The order of the low levels of two electrons on charges 1, 3/2 and 1 (isosceles triangle with apex angle 90°, R = 1.25 bohr)

Two electrons move in the continuum around fixed point charges: X(1) and X(3) are each a distance R from X(2), at an angle of 90°, where R = 1.25. In atomic units Ĥ = h₁ + h₂ + 1/r₁₂, with h = −∇²/2 − 1/r_X(1) − (3/2)/r_X(2) − 1/r_X(3). Energies omit the Coulomb energy among the centres, 2·(3/2)/1.25 + 1/1.768 ≈ 2.966. The point group is C2v, with X(1) at (0, 0.88, −0.38), X(2) at (0, 0, 0.51) and X(3) at (0, −0.88, −0.38). Levels are numbered 1¹A₁, 2¹A₁, … in each sector. How much of their order can be proved?

Bounds are rounded outwards (lower ones down, upper ones up). Gaps come from the printed numbers.

The states of h below −0.29 are counted by the eigenvalues above 1 of its Birman–Schwinger kernel. Expanding that in 1518 Sturmians, with a bound on the rest, shows that eigenvalue number 31 is at most 0.942, so there are only 30: 13×a₁ + 7×b₂ + 7×b₁ + 3×a₂. Gaussian orbitals |i⟩ approximate those, and 5×a₁ + 2×b₂ + a₂ + 2×b₁ more allow for correlation. Bounds on their residuals prove h ≥ Σ eᵢ|i⟩⟨i| − 0.29(1 − P), where P projects on all 40. These are the main ones used below, with their radius about the centre of charge, their mean inverse distance from each kind of centre (which shows where they sit) and their e:

orbital | √⟨r²⟩ | ⟨1/r_X(1)⟩ | ⟨1/r_X(2)⟩ | e
1a₁ | 1.02 | 0.92 | 1.52 | −2.7880
1b₂ | 1.63 | 0.93 | 0.71 | −1.5888
2a₁ | 1.68 | 0.75 | 0.90 | −1.4726
1b₁ | 2.01 | 0.56 | 0.63 | −1.2071
3a₁ | 2.8 | 0.44 | 0.56 | −1.0063
4a₁ | 3.1 | 0.45 | 0.41 | −0.7322
2b₂ | 3.1 | 0.42 | 0.41 | −0.7176
3b₂ | 3.9 | 0.37 | 0.34 | −0.6667

Without repulsion a configuration has its bare energy, the sum of its e. A state with an electron outside P is only known to lie above −2.7880 − 0.29 = −3.0780, a ceiling on every bound from these orbitals. Bazley's projection restores part of the repulsion: by Cauchy–Schwarz, 1/r₁₂ is at least the operator that is (Q r₁₂ Q)⁻¹ on a set Q of configurations and 0 elsewhere, so that replacement lowers every level. Here Q holds all 1600 products, and the true Ĥ in the same space gives upper bounds (18 s). Each gap is relative to the level's distance below the one-electron ion at −2.787.

level | leading configuration (uncertified) | its bare energy | lower | upper | gap
1¹A₁ | (1a₁)² 95% | −2.7880 − 2.7880 = −5.5760 | −4.696 | −4.652 | 2.4%
1³B₂ | 1a₁ 1b₂ 98% | −2.7880 − 1.5888 = −4.3768 | −3.830 | −3.821 | 0.87%
1³A₁ | 1a₁ 2a₁ 96% | −2.7880 − 1.4726 = −4.2606 | −3.719 | −3.709 | 1.1%
1¹B₂ | 1a₁ 1b₂ 91% | −2.7880 − 1.5888 = −4.3768 | −3.675 | −3.642 | 3.9%
2¹A₁ | 1a₁ 2a₁ 84% | −2.7880 − 1.4726 = −4.2606 | −3.567 | −3.534 | 4.4%
1³B₁ | 1a₁ 1b₁ 94% | −2.7880 − 1.2071 = −3.9951 | −3.505 | −3.497 | 1.1%
1¹B₁ | 1a₁ 1b₁ 86% | −2.7880 − 1.2071 = −3.9951 | −3.442 | −3.425 | 2.7%
2³A₁ | 1a₁ 3a₁ 93% | −2.7880 − 1.0063 = −3.7943 | −3.403 | −3.398 | 0.82%
3¹A₁ | 1a₁ 3a₁ 83% | −2.7880 − 1.0063 = −3.7943 | −3.358 | −3.342 | 2.9%
3³A₁ | 1a₁ 4a₁ 68% | −2.7880 − 0.7322 = −3.5202 | −3.186 | −3.177 | 2.3%
2³B₂ | 1a₁ 3b₂ 57% | −2.7880 − 0.6667 = −3.4547 | −3.182 | −3.175 | 1.8%
4¹A₁ | 1a₁ 4a₁ 76% | −2.7880 − 0.7322 = −3.5202 | −3.173 | −3.160 | 3.5%
2¹B₂ | 1a₁ 2b₂ 66% | −2.7880 − 0.7176 = −3.5056 | −3.170 | −3.159 | 3.0%

The same calculation puts every other level at −3.156 or above, so exactly 7·1 + 6·3 = 25 states lie lower, counting each level's spin and spatial degeneracy. The proved order is 1¹A₁ < 1³B₂ < 1³A₁ < 1¹B₂ < 2¹A₁ < 1³B₁ < 1¹B₁ < 2³A₁ < 3¹A₁ < {3³A₁, 2³B₂} < {4¹A₁, 2¹B₂}, with overlapping enclosures in braces. Repulsion puts 1³A₁ below 1¹B₂, although 1a₁ 2a₁ starts 0.1162 above 1a₁ 1b₂.

Separate Temple–Lehmann bounds with correlated Gaussians narrow 1¹A₁ to [−4.65691507, −4.65691031], 1³B₂ to [−3.8222833, −3.8222672] and 1³A₁ to [−3.7114260, −3.7113457].

Where one configuration makes up at least half of both a triplet and a singlet of the same symmetry, the best of these enclosures test Hund's rule. The means are those of the pure configuration in each spin:

configuration | levels | ⟨r₁₂⟩ | ⟨1/r₁₂⟩ | singlet − triplet | lower level
1a₁ 1b₂ | 1³B₂, 1¹B₂ | 1.99, 1.58 | 0.581, 0.836 | [0.1472672, 0.1802833] | triplet
1a₁ 2a₁ | 1³A₁, 2¹A₁ | 2.00, 1.63 | 0.581, 0.849 | [0.1443457, 0.1774260] | triplet
1a₁ 1b₁ | 1³B₁, 1¹B₁ | 2.20, 1.95 | 0.534, 0.667 | [0.055, 0.080] | triplet
1a₁ 3a₁ | 2³A₁, 3¹A₁ | 2.73, 2.66 | 0.427, 0.526 | [0.040, 0.061] | triplet
1a₁ 4a₁ | 3³A₁, 4¹A₁ | 3.08, 3.06 | 0.390, 0.420 | [0.004, 0.026] | triplet